5-state Potts model on the fcc lattice, with J₁, J₂, J₃ and J₄

The infinite fcc lattice consists of the integer points (x, y, z) with x + y + z even, with metric R² = x² + y² + z². Each site has one of 5 colours s, and H = Σ J δ(sᵢ, sⱼ), counting each pair once, with couplings labelled by symmetry class.

class | R² | example | pairs per site
1 | 2 | (0,0,0) to (1,1,0) | 6
2 | 4 | (0,0,0) to (2,0,0) | 3
3 | 6 | (0,0,0) to (2,1,1) | 12
4 | 8 | (0,0,0) to (2,2,0) | 6

Bound the ground-state energy per site, E₀, for (J₁, J₂, J₃, J₄) = (20, 7, 9, 9).

With spatial averages P = ⟨δ(sᵢ, sⱼ)⟩, the energy per site is E = 6J₁P₁ + 3J₂P₂ + 12J₃P₃ + 6J₄P₄. An inequality that holds in every state of a small cluster can be averaged over all the cluster's symmetry images. That makes it a linear constraint on these moments in any configuration, periodic or not. Below, a, b, c, … are the values on a cluster's sites, in order, and brackets give the classes of their pairs. Each step adds a constraint that the last optimum violates, and minimizes E again. The steps were picked from a wider search, with the final certificate known.

For (20, 7, 9, 9), E = 120P₁ + 21P₂ + 108P₃ + 54P₄. Term by term, E ≥ 0 at the moments (P₁, P₂, P₃, P₄) = (0, 0, 0, 0).
On the 6-site cluster a (0,1,−1), b (0,0,0), c (1,1,0), d (2,2,0), e (1,0,1), f (2,1,1) [ab, ac, bc, be, cd, ce, cf, df, ef in class 1; ad, ae, bf, de in 3; af, bd in 4], unit weights give ⟨Σ N²⟩ = 6 + 18P₁ + 8P₃ + 4P₄ ≥ 4+1+1+1+1, or L₁ = −1 + 9P₁ + 4P₃ + 2P₄ ≥ 0. Here N is the total weight of the sites of one colour, and 5 integers with a given sum have the least Σ N² when as equal as possible. It was −1 at the last optimum; now linear programming gives E ≥ 40/3 at (1/9, 0, 0, 0).
On the 6-site cluster a (0,1,−1), b (2,1,−1), c (0,0,0), d (2,2,0), e (1,0,1), f (1,2,1) [ac, bd, ce, df in 1; ab, ef in 2; ad, ae, af, bc, be, bf, cf, de in 3; cd in 4], unit weights give ⟨Σ N²⟩ = 6 + 8P₁ + 4P₂ + 16P₃ + 2P₄ ≥ 4+1+1+1+1, or L₂ = −1 + 4P₁ + 2P₂ + 8P₃ + P₄ ≥ 0. It was −5/9; now E ≥ 255/14 at (1/14, 0, 5/56, 0).
On a (0,0,0), b (1,1,0), c (2,2,0), d (1,0,1), e (2,0,2), f (0,2,2) [ab, ad, bc, bd, de in 1; be, bf, cd, df in 3; ac, ae, af, ce, cf, ef in 4], unit weights give ⟨Σ N²⟩ = 6 + 10P₁ + 8P₃ + 12P₄ ≥ 4+1+1+1+1, or L₃ = −1 + 5P₁ + 4P₃ + 6P₄ ≥ 0. It was −2/7; now E ≥ 336/17 at (1/17, 0, 3/34, 1/17).
On a (1,0,−1), b (1,−1,0), c (0,0,0), d (2,0,0), e (0,1,1), f (2,1,1) [ab, ac, ad, bc, bd, ce, df in 1; cd, ef in 2; ae, af, be, bf, cf, de in 3], unit weights give ⟨Σ N²⟩ = 6 + 14P₁ + 4P₂ + 12P₃ ≥ 4+1+1+1+1, or L₄ = −1 + 7P₁ + 2P₂ + 6P₃ ≥ 0. It was −1/17; now E ≥ 101/5 at (1/15, 1/15, 1/15, 1/15).
On a (2,0,0), b (1,1,0), c (0,2,0), d (1,0,1), e (0,1,1), f (0,0,2), g (2,2,2) [ab, ad, bc, bd, be, ce, de, df, ef in 1; ae, bf, bg, cd, dg, eg in 3; ac, af, ag, cf, cg, fg in 4], unit weights give ⟨Σ N²⟩ = 7 + 18P₁ + 12P₃ + 12P₄ ≥ 4+4+1+1+1, or L₅ = −2 + 9P₁ + 6P₃ + 6P₄ ≥ 0. It was −3/5; now E ≥ 423/17 at (3/34, 0, 13/204, 7/51).
On a (1,0,−1), b (0,1,−1), c (2,1,−1), d (0,0,0), e (2,0,0), f (1,1,0), g (0,2,0), k (2,2,0), l (1,0,1), m (0,1,1), o (2,1,1), p (1,2,1) [ab, ac, ad, ae, af, bd, bf, bg, ce, cf, ck, df, dl, dm, ef, el, eo, fg, fk, fl, fm, fo, fp, gm, gp, ko, kp, lm, lo, mp, op in 1; al, bc, bm, co, de, dg, ek, gk, lp, mo in 2; ag, ak, am, ao, be, bk, bl, bp, cd, cg, cl, cp, do, dp, em, ep, gl, go, kl, km in 3; ap, bo, cm, dk, eg in 4], unit weights give ⟨Σ N²⟩ = 12 + 62P₁ + 20P₂ + 40P₃ + 10P₄ ≥ 9+9+4+4+4, or L₆ = −9 + 31P₁ + 10P₂ + 20P₃ + 5P₄ ≥ 0. It was −439/102; now E ≥ 311/10 at (2/9, 19/90, 0, 0).
On a (1,0,−1), b (0,1,−1), c (2,1,−1), d (1,2,−1), e (0,0,0), f (2,0,0), g (0,2,0), k (2,2,0), l (1,0,1), m (0,1,1), o (2,1,1), p (1,2,1) [ab, ac, ae, af, bd, be, bg, cd, cf, ck, dg, dk, el, em, fl, fo, gm, gp, ko, kp, lm, lo, mp, op in 1; ad, al, bc, bm, co, dp, ef, eg, fk, gk, lp, mo in 2; ag, ak, am, ao, bf, bk, bl, bp, ce, cg, cl, cp, de, df, dm, do, eo, ep, fm, fp, gl, go, kl, km in 3; ap, bo, cm, dl, ek, fg in 4], unit weights give ⟨Σ N²⟩ = 12 + 48P₁ + 24P₂ + 48P₃ + 12P₄ ≥ 9+9+4+4+4, or L₇ = −3 + 8P₁ + 4P₂ + 8P₃ + 2P₄ ≥ 0. It was −17/45; now E ≥ 2815/88 at (3/22, 109/264, 0, 17/132).
The certificate is E − 2815/88 = (29/4)L₅ + (51/44)L₆ + (207/88)L₇ + (45/2)P₃, in which no term is negative. From above, a search of periodic cells suggests colour 1 at (0,0,0), (−1,0,1), (0,0,2), (2,0,2), (0,0,4); colour 2 at (1,1,0), (2,1,1), (−1,1,2), (1,1,2), (1,1,4); colour 3 at (2,0,0), (−1,1,0), (2,2,0), (−1,2,1), (2,2,2); colour 4 at (1,0,−1), (1,−1,0), (1,0,1), (1,2,1), (1,−1,2), (1,0,3); otherwise colour 5, with periods (3,3,0), (3,0,3), (0,3,3) (27-site cell). Per cell 24 of 162, 36 of 81, 0 of 324 and 24 of 162 pairs are alike, and the moments are (4/27, 4/9, 0, 4/27), so 2815/88 ≤ E₀ ≤ 316/9. The gap, (29/4)·(2/9) + (51/44)·(7/9) + (207/88)·(7/27) = 2473/792, comes from L₅ = 2/9, L₆ = 7/9 and L₇ = 7/27. The search did not close it.
Relative to the ordering energy (a uniformly random configuration’s energy minus this one’s), 303/5 − 316/9 = 1147/45, the gap went 138%, 85%, 66%, 60%, 59%, 40%, 16%, 12%, and dropping one constraint widens it to 29% (L₅), 16% (L₆) or 16% (L₇). The simpler choice of colour 1 where 2x + z ≡ 0 mod 5; colour 2 for 3; colour 3 for 2; colour 4 for 1; otherwise colour 5 (5-site cell) has moments (0, 1/3, 1/3, 0), so the certificate's nonzero terms are L₆ = 1, L₇ = 1 and P₃ = 1/3, and it lies (51/44)·1 + (207/88)·1 + (45/2)·(1/3) = 969/88 above the lower bound.

The searches whose results were kept took 300 s.